Raising a lower bound for paired electrons, a few operators at a time: 10 electrons in 7 orbitals of the molecule NC(O)=CO

The molecule C₂H₅NO₂ (SMILES NC(O)=CO, with its heavy atoms numbered from the left). Bond lengths in Å: C2–C4 1.33; C4–O5 1.37. We keep 10 electrons in 7 delocalized RHF/6-31G orbitals, named by their main parts, and freeze the other 30. Filled in the mean field: 1 = σ(C4–O5), 2 = sp(O3), 3 = p(O3) + p(O5) + π(C2–C4), 4 = p(O3) − p(O5), 5 = p(O3) + p(O5) − π(C2–C4). Empty: 6 = π*(C2–C4), 7 = σ*(C4–O5).

We keep only the states in which every orbital is empty or holds a pair (seniority zero), so that each orbital is a pseudospin. Let b_p remove the pair from orbital p, and n_p = b_p†b_p. Operators on different orbitals commute, b_p b_p = 0 and b_p b_p† = 1 − n_p. Then H = Σ ε_p n_p + Σ_(p<q) [V_pq n_p n_q + K_pq (b_p†b_q + b_q†b_p)], where ε is the energy of a pair, V the repulsion of two pairs and K the exchange integral. It is defined by these rounded values, in millihartree, and any others are zero.
ε1 = −8297, ε2 = −7691, ε3 = −7159, ε4 = −7185, ε5 = −6189, ε6 = −5409, ε7 = −5988
V12 = 846, V13 = 1281, V14 = 1869, V15 = 1528, V16 = 1496, V17 = 2480, V23 = 1860, V24 = 1388, V25 = 1181, V26 = 1108, V27 = 840, V34 = 1172, V35 = 1224, V36 = 1278, V37 = 1271, V45 = 1205, V46 = 1161, V47 = 1753, V56 = 1414, V57 = 1557, V67 = 1589
K13 = 17, K14 = 40, K15 = 11, K16 = 13, K17 = 184, K23 = 48, K24 = 29, K25 = 16, K26 = 7, K34 = 178, K35 = 81, K36 = 43, K37 = 9, K45 = 88, K46 = 31, K47 = 18, K56 = 113, K57 = 16, K67 = 22

E₀ is the lowest energy of this H for 5 pairs. Leaving out states can only raise the energy, so a lower bound for this H is not one for the whole active space. ⟨H⟩ is linear in the moments, the expectation values of normal-ordered products. As H is real, we can take the state to be real, so that a product and its adjoint have the same moment. Minimizing ⟨H⟩ over all values of the moments that meet a chosen set of necessary conditions is a semidefinite program, and gives a lower bound (the moment or sum-of-squares hierarchy, or bootstrap).

The conditions that we impose are:
- Products of occupations have the moments of some probability distribution over determinants with 5 pairs. Any other moment has the box bounds ±0.5.
- The square O†O has ⟨O†O⟩ ≥ 0 for every real combination O of the operators in a chosen basis, so that their moment matrix ⟨A†B⟩ is positive semidefinite. The basis can hold products of b, b† and n on up to two orbitals. The matrix has a block for each change in the number of pairs: b (with nb), b† (with nb†), b†b (with 1, n and nn), bb and b†b†. A moment enters the program when it first appears in H or in a condition, so a larger basis can bring new unknowns. So we test a candidate on the known part of its matrix, leaving out the operators whose products with it are new moments.

This H is small enough to diagonalize, so we do that first. To make a trial state, we take the main kets of the exact lowest state, and optimize and round their amplitudes. This trial state, which we don't normalize, gives an upper bound. Its kets list the orbitals that hold a pair.
ψ = 100|1 2 3 4 5⟩ − 16|1 2 3 4 6⟩ − 8|2 3 4 5 7⟩ − 2|1 2 4 5 6⟩ − |1 2 3 5 6⟩ − |1 2 3 5 7⟩ + |2 3 4 6 7⟩
Its energy is U ≈ −23001.190, and its correlation energy, counted from its first ket, is 34. The orbitals hold 1.99, 2.00, 2.00, 2.00, 1.95, 0.05 and 0.01 electrons. By the gap we mean U minus the lower bound, and by a gain or loss a rise or fall of the lower bound. We also use E₀ to judge our progress and decide when to stop.

We start with these operators in the basis:
Block b†: b1†, b2†, b3†, b4†, b5†, b6†, b7†
The bound is then −23019.92.

At each step we look for single operators or small groups that would rule out the current minimizer, and shortlist them, mainly by cheap estimates that use ψ. We try each candidate by solving again, and keep the one that raises the bound most per operator. Those that we show or work through are picked afterwards: the winner, and a sample that favours large gains and violations. Choices are made before rounding, and ties or very near ties are broken arbitrarily. Gains, losses and computed bounds follow from the rounded gaps, so a very small gain or loss shows as zero. Moments, matrix entries, weights and other diagnostics are each rounded from unrounded values, so they can disagree in the last digits, or show as zero when small. Numbers are computed in floating point unless they are called proved. Proved bounds are rounded outwards, and the windows between them come from the printed numbers, as do percentages. By the minimizer we mean the optimal moments, taken near their analytic centre if they aren't unique.

The dual solution is a certificate: it writes ⟨H⟩ as the bound plus nonnegative terms, such as weighted squares. A term's slack is its value in ψ, so the slacks add up to the gap and show where the bound, or ψ, falls short. In a tight certificate, an operator's square can therefore have a large weight only if the operator nearly annihilates ψ. A certificate's split into squares isn't unique, so squares that we quote in different places can come from different splits.

Step 1. The gap is 18.73. We try 12 candidates, and show 7.
(a) The minimizer has ⟨b6†b7⟩ = −0.5 (0.00 in ψ; coefficient 44 in ⟨H⟩, counting every term with this moment), ⟨n6⟩ = 0.02, ⟨n7⟩ = 0.01 and ⟨n6n7⟩ = 0. For O = n6b7† + n7b6†,
⟨O†O⟩ = [⟨n6⟩ − ⟨n6n7⟩] + [⟨n7⟩ − ⟨n6n7⟩] + 2⟨b6†b7⟩ = 0.02 + 0.01 − 1.00 = −0.97, against 0.03 in ψ.
Adding n6b7† and n7b6† would bring in 10 new moments, and constrain ⟨b6†b7⟩, whose box-bound term has slack 18.3. They gain 17.79, and separately they gain 12.29 and 15.14.
(b) For O = n7b6† + 0.4 b7†,
⟨O†O⟩ = [⟨n7⟩ − ⟨n6n7⟩] + 0.16[1 − ⟨n7⟩] + 0.8⟨b6†b7⟩ = 0.01 + 0.16 − 0.40 = −0.23, against 0.17 in ψ.
Adding n7b6† would bring in 5 new moments, and constrain ⟨b6†b7⟩, whose box-bound term has slack 18.3. It gains 15.14.
Gains from other candidates: the constant, n6 and b6†b7 → 17.79; the constant, b7†b6 and n7 → 17.79; n6 and b6†b7 → 17.79; b6 and b7 → 17.79; n6b7† → 12.29.
We keep n7b6†.

Step 2. The gap is 3.59. We try 13 candidates, and show 7.
(a) The minimizer has ⟨b6†b7⟩ = −0.09 (0.00 in ψ; coefficient 44 in ⟨H⟩), ⟨n6⟩ = 0.02, ⟨n7⟩ = 0.01 and ⟨n6n7⟩ = 0. For O = b6†b7 + 0.9 n6,
⟨O†O⟩ = [⟨n7⟩ − ⟨n6n7⟩] + 0.81⟨n6⟩ + 1.8⟨b6†b7⟩ = 0.010 + 0.016 − 0.162 = −0.136, against 0.027 in ψ.
Adding n6 and b6†b7 gains 2.65.
(b) For O = n7b6† + 0.9 n6b7†,
⟨O†O⟩ = [⟨n7⟩ − ⟨n6n7⟩] + 0.81[⟨n6⟩ − ⟨n6n7⟩] + 1.8⟨b6†b7⟩ = 0.010 + 0.016 − 0.162 = −0.136, against 0.027 in ψ.
Adding n6b7† would bring in 5 new moments. It gains 2.65.
(c) The minimizer has ⟨n7b1†b6⟩ = 0.0081 (0.000 in ψ; coefficient 0 in ⟨H⟩), ⟨n1⟩ = 0.9919, ⟨n6⟩ = 0.024, ⟨n7⟩ = 0.0081, ⟨n1n6⟩ = 0.0244, ⟨n1n7⟩ = 0, ⟨n6n7⟩ = 0 and ⟨n1n6n7⟩ = 0. For O = n7b6† − 0.7 b1† − 0.6 b6† + 0.6 n1b6†,
⟨O†O⟩ = [⟨n7⟩ − ⟨n6n7⟩] + 0.49[1 − ⟨n1⟩] + 0.36[1 − ⟨n6⟩] + 0.36[⟨n1⟩ − ⟨n1n6⟩] − 1.4⟨n7b1†b6⟩ − 1.2[⟨n7⟩ − ⟨n6n7⟩] + 1.2[⟨n1n7⟩ − ⟨n1n6n7⟩] − 0.72[⟨n1⟩ − ⟨n1n6⟩] = 0.7117 (diagonal) − 0.7177 (cross terms) = −0.0060, against 0.0042 in ψ.
Adding n1b6† would bring in 5 new moments. It gains 2.41.
Gains from other candidates: b1†b6 and n1n7 → 2.91; n7b1 and n7b6 → 2.91; n6b1† → 1.76; b1b7 and b6b7 → 2.91.
We keep n6b7†. The new certificate has n6b7† in the square of n7b6† + 0.52 n6b7†, with weight 35, and its cross terms with n6b7† supply 36 of the coefficient 44 of ⟨b6†b7⟩ in ⟨H⟩.

If a square averages to −v at the minimizer, forcing it up to zero should raise the bound by about kv²/2, where k is its stiffness. A new operator often gains more than that, since it allows other squares too. One extra solve gives the stiffness of every square: 1/k = gᵀ(∇²Φ)⁻¹g, where g is the gradient of that average with respect to the independent moments, and Φ = −μ Σ log det is the interior-point solver's barrier, summed over the blocks and scalar inequalities, at the central path's point with μ = gap/200. These estimates can be a poor guide, so we leave them out at steps where box bounds account for much of the gap, and out of a step's table, or its set of worked examples, if that has an estimate far above the gap.

Step 3. The gap is 0.940. We try 16 candidates, and show 7.
The minimizer has ⟨n7b1†b6⟩ = 0.0011 (0.0000 in ψ; coefficient 0 in ⟨H⟩), ⟨n1n7⟩ = 0 and ⟨n6n7⟩ = 0. For O = b1b7 − b6b7,
⟨O†O⟩ = ⟨n1n7⟩ + ⟨n6n7⟩ − 2⟨n7b1†b6⟩ = 0.0000 + 0.0000 − 0.0022 = −0.0022, against 0.00019 in ψ.
Adding b1b7 and b6b7 would give the enlarged matrix the lowest eigenvalue −0.0011, whose eigenvector's square has stiffness 490000, which suggests a gain of 0.30. They gain 0.266.
Other candidates:
add | lowest eigenvector of the enlarged matrix | eigenvalue −v | eigenvector's square in ψ | k | kv²/2 | gain
b5, b6, b7 | 0.8 b6 + 0.6 b7 + 0.1 b5 | −0.012 | 0.0031 | 35000 | 2.5 | 0.496
n7b1, n7b6 | 0.7 n7b1 − 0.7 n7b6 | −0.0011 | 0.00010 | 490000 | 0.30 | 0.266
n1b6† | 0.6 n7b6† − 0.6 b6† + 0.6 n1b6† − 0.09 b1† | −0.000057 | 0.000084 | 39000000 | 0.063 | 0.299
n6b3† | 0.9 b3† − 0.5 n6b3† + … | −0.0000060 | 0.0000074 | 130000000 | 0.002 | 0.005
n7b3† | 0.9 n7b3† + 0.5 b3† + … | −0.000018 | 0.000020 | 1700000 | <0.001 | 0.002
n6b5† | 0.8 b5† − 0.5 n6b5† + 0.05 b6† + … | −0.00024 | 0.00029 | 2300000 | 0.066 | 0.137
We keep n1b6†. To see why n1b6† and b6† go together, note that n1b6†|1 2 3 4 5⟩ = b6†|1 2 3 4 5⟩. So this ket of ψ is annihilated by n1b6† − b6†. Its square averages to 0.006 in ψ, against 1.0 for n1b6† alone. The new certificate has n1b6† in the square of b6† − n7b6† − n1b6† + 0.81 b1† + …, with weight 251.

Step 4. The gap is 0.641. We try 15 candidates, and show 9.
The minimizer has ⟨b6†b7⟩ = −0.009 (0.000 in ψ; coefficient 44 in ⟨H⟩), ⟨b5†b7⟩ = −0.018 (0.000 in ψ; coefficient 32 in ⟨H⟩), ⟨n5⟩ = 0.98, ⟨n6⟩ = 0.025, ⟨n7⟩ = 0.007 and ⟨b5†b6⟩ = −0.153. For O = b6 + 0.8 b7 + 0.2 b5,
⟨O†O⟩ = ⟨n6⟩ + 0.64⟨n7⟩ + 0.04⟨n5⟩ + 1.6⟨b6†b7⟩ + 0.4⟨b5†b6⟩ + 0.32⟨b5†b7⟩ = 0.0250 + 0.0045 + 0.0392 − 0.0144 − 0.0612 − 0.0058 = −0.0127, against 0.0063 in ψ.
Adding b5, b6 and b7 would give eigenvalue −0.0084 and stiffness 6200, so we expect 0.22. They gain 0.198.
Other candidates:
add | eigenvector | −v | in ψ | k | kv²/2 | gain
1, b1†b6, b1†b7 | 0.7 b1†b6 + 0.7 b1†b7 + 0.06 | −0.0082 | 0.00010 | 5100 | 0.17 | 0.166
b7†b5, b7†b6, n7 | 0.8 b7†b6 + 0.6 n7 + 0.1 b7†b5 | −0.0083 | 0.0029 | 6100 | 0.21 | 0.189
n6b1† | 0.8 n6b1† + 0.5 b1† + 0.08 n7b6† + 0.07 n6b7† + … | −0.00021 | 0.00019 | 420000 | 0.009 | 0.011
n1b7† | 0.6 b7† − 0.6 n1b7† + 0.4 n7b6† + 0.2 b6† + … | −0.0044 | 0.0035 | 5300 | 0.051 | 0.134
n6b5† | 0.8 b5† − 0.5 n6b5† + 0.03 b6† + … | −0.00024 | 0.00028 | 2300000 | 0.066 | 0.109
n7b5† | 0.8 n7b5† + 0.5 b5† + 0.1 n7b6† + 0.08 b6† + … | −0.00081 | 0.00074 | 210000 | 0.069 | 0.039
b1†b6†, b1†b7† | 0.8 b1†b7† + 0.5 b1†b6† | −0.0052 | 0.0019 | 6000 | 0.081 | 0.134
b1†b6†, b1†b7†, b6†b7† | 0.7 b1†b7† + 0.7 b1†b6† + 0.06 b6†b7† | −0.0083 | 0.00003 | 5000 | 0.17 | 0.167
We keep n1b7†. Note that n1b7†|1 2 3 4 5⟩ = b7†|1 2 3 4 5⟩. So this ket of ψ is annihilated by n1b7† − b7†. Its square averages to 0 in ψ, against 1.0 for n1b7† alone. The new certificate has n1b7† in the square of b1† + 0.85 n1b7† − 0.77 b7† + 0.21 n1b6† + …, with weight 215, and its cross terms with n1b7† supply all of the coefficient 368 of ⟨b1†b7⟩ in ⟨H⟩.

Step 5. The gap is 0.507. We try 15 candidates.
Terms with most slack, taking at most one from each block: the square of b5† + 0.55 b1† + 0.43 b3† + 0.09 b6† + … with weight 605 has 0.34.
As a check, we then solve for each operator not yet in block b†, with these gains: n1b2† → 0.000; n2b1† → 0.000; n1b3† → 0.000; n3b1† → 0.000; n1b4† → 0.000; n4b1† → 0.000; n1b5† → 0.010; n5b1† → 0.000; n6b1† → 0.001; n7b1† → 0.006; n2b3† → 0.000; n3b2† → 0.000; n2b4† → 0.000; n4b2† → 0.000; n2b5† → 0.000; n5b2† → 0.000; n2b6† → 0.000; n6b2† → 0.000; n2b7† → 0.000; n7b2† → 0.000; n3b4† → 0.000; n4b3† → 0.000; n3b5† → 0.000; n5b3† → 0.000; n3b6† → 0.000; n6b3† → 0.004; n3b7† → 0.000; n7b3† → 0.001; n4b5† → 0.000; n5b4† → 0.000; n4b6† → 0.002; n6b4† → 0.001; n4b7† → 0.000; n7b4† → 0.001; n5b6† → 0.000; n6b5† → 0.107; n5b7† → 0.001; n7b5† → 0.034.
The best of these is also the best of our candidates. We keep n6b5†.

Step 6. The gap is 0.400. We try 16 candidates, and show 9.
The minimizer has ⟨b6†b7⟩ = −0.0028 (0.0001 in ψ; coefficient 44 in ⟨H⟩). For A = b1†b6†, B = b1†b7† and C = b6†b7†,
⟨A†A⟩ = 1 − ⟨n1⟩ − ⟨n6⟩ + ⟨n1n6⟩ = 0.0067
⟨A†B⟩ = ⟨b6†b7⟩ − ⟨n1b6†b7⟩ = −0.0009, ⟨B†B⟩ = 1 − ⟨n1⟩ − ⟨n7⟩ + ⟨n1n7⟩ = 0.0001
⟨A†C⟩ = ⟨b1†b7⟩ − ⟨n6b1†b7⟩ = −0.080, ⟨B†C⟩ = ⟨b1†b6⟩ − ⟨n7b1†b6⟩ = −0.005, ⟨C†C⟩ = 1 − ⟨n6⟩ − ⟨n7⟩ + ⟨n6n7⟩ = 0.97
So O = A + B + 0.1C has ⟨O†O⟩ = −0.0023, against 0.00039 in ψ.
Adding b1†b6†, b1†b7† and b6†b7† would give eigenvalue −0.0012 and stiffness 46000, so we expect 0.033. They gain 0.033.
Other candidates:
add | eigenvector | −v | in ψ | k | kv²/2 | gain
b5, b6, n1b7 | 0.7 n1b7 + 0.7 b6 + 0.1 b5 | −0.0033 | 0.00042 | 27000 | 0.15 | 0.115
b7†b5, b7†b6, n1n7 | 0.7 n1n7 + 0.7 b7†b6 + 0.1 b7†b5 | −0.0032 | 0.00041 | 27000 | 0.14 | 0.115
b6, n1b5, n1b7 | 0.7 n1b7 + 0.7 b6 + 0.1 n1b5 | −0.0032 | 0.00045 | 27000 | 0.14 | 0.115
n1b5, n1b6, n1b7 | 0.7 n1b7 + 0.7 n1b6 + 0.1 n1b5 | −0.0033 | 0.00041 | 27000 | 0.15 | 0.115
n1b5† | 0.6 n1b5† − 0.6 b5† − 0.6 n6b5† − 0.2 b6† + … | −0.00015 | 0.000011 | 1200000 | 0.014 | 0.009
n6b1† | 0.8 n6b1† + 0.5 b1† + 0.07 n6b7† + … | −0.00010 | 0.000070 | 140000 | 0.001 | 0.001
n7b4† | 0.9 n7b4† + 0.5 b4† + … | −0.00013 | 0.000006 | 760000 | 0.006 | 0.004
b1b5, b1b6, b1b7 | 0.7 b1b7 + 0.7 b1b6 + 0.1 b1b5 | −0.0033 | 0.00041 | 27000 | 0.15 | 0.115
We keep b5, b6 and n1b7.

With 8 operators added, the bound is −23001.475 and the gap is 0.285. We stop here, because little is left to gain in this way.

Gains from completing one block: b†b → 0.084; b → 0.084; b† → 0.044; bb → 0.021; b†b† → 0.062.
Putting every allowed operator into the basis would leave a gap of 0.201.

The sum-of-squares certificate for the conditions that we chose, rounded to rational numbers and verified in exact arithmetic, proves E₀ ≥ −23001.476. These are some of its main squares:
weight | operator | slack
2219 | b1† + 0.08 n1b7† + … | 0.095
1836 | n6b5† − 0.62 b5† + 0.06 b6† + … | 0.046
1454 | b4† + 0.12 b3† + 0.06 b5† + … | 0.007
1387 | b3† + 0.05 b5† + 0.03 b6† + … | 0.028
432 | b5† + 0.16 b6† + … | 0.035
271 | n1b7 + 0.07 b6 + … | 0.047
Note that b1†|2 3 4 5 7⟩ = n1b7†|1 2 3 4 5⟩. These kets have amplitudes −8 and 100 in ψ, so they cancel in b1† + 0.08 n1b7†. Its square averages to 0.000011 in ψ, against 0.0063 for b1† alone.
Note that b3†|1 2 4 5 6⟩ = b6†|1 2 3 4 5⟩. These kets have amplitudes −2 and 100 in ψ, so they cancel in b3† + 0.02 b6†. Its square averages to 0.0000025 in ψ, against 0.00039 for b3† alone.
Note that b5†|1 2 3 4 6⟩ = b6†|1 2 3 4 5⟩. These kets have amplitudes −16 and 100 in ψ, so they cancel in b5† + 0.16 b6†. Its square averages to 0.00001 in ψ, against 0.025 for b5† alone.

With the trial state, we have proved −23001.476 ≤ E₀ ≤ −23001.190, a window of 0.286, or 0.84% of ψ's correlation energy. Our earlier diagonalization gave E₀ ≈ −23001.391, so the lower bound is off by 0.085 and the upper by 0.201.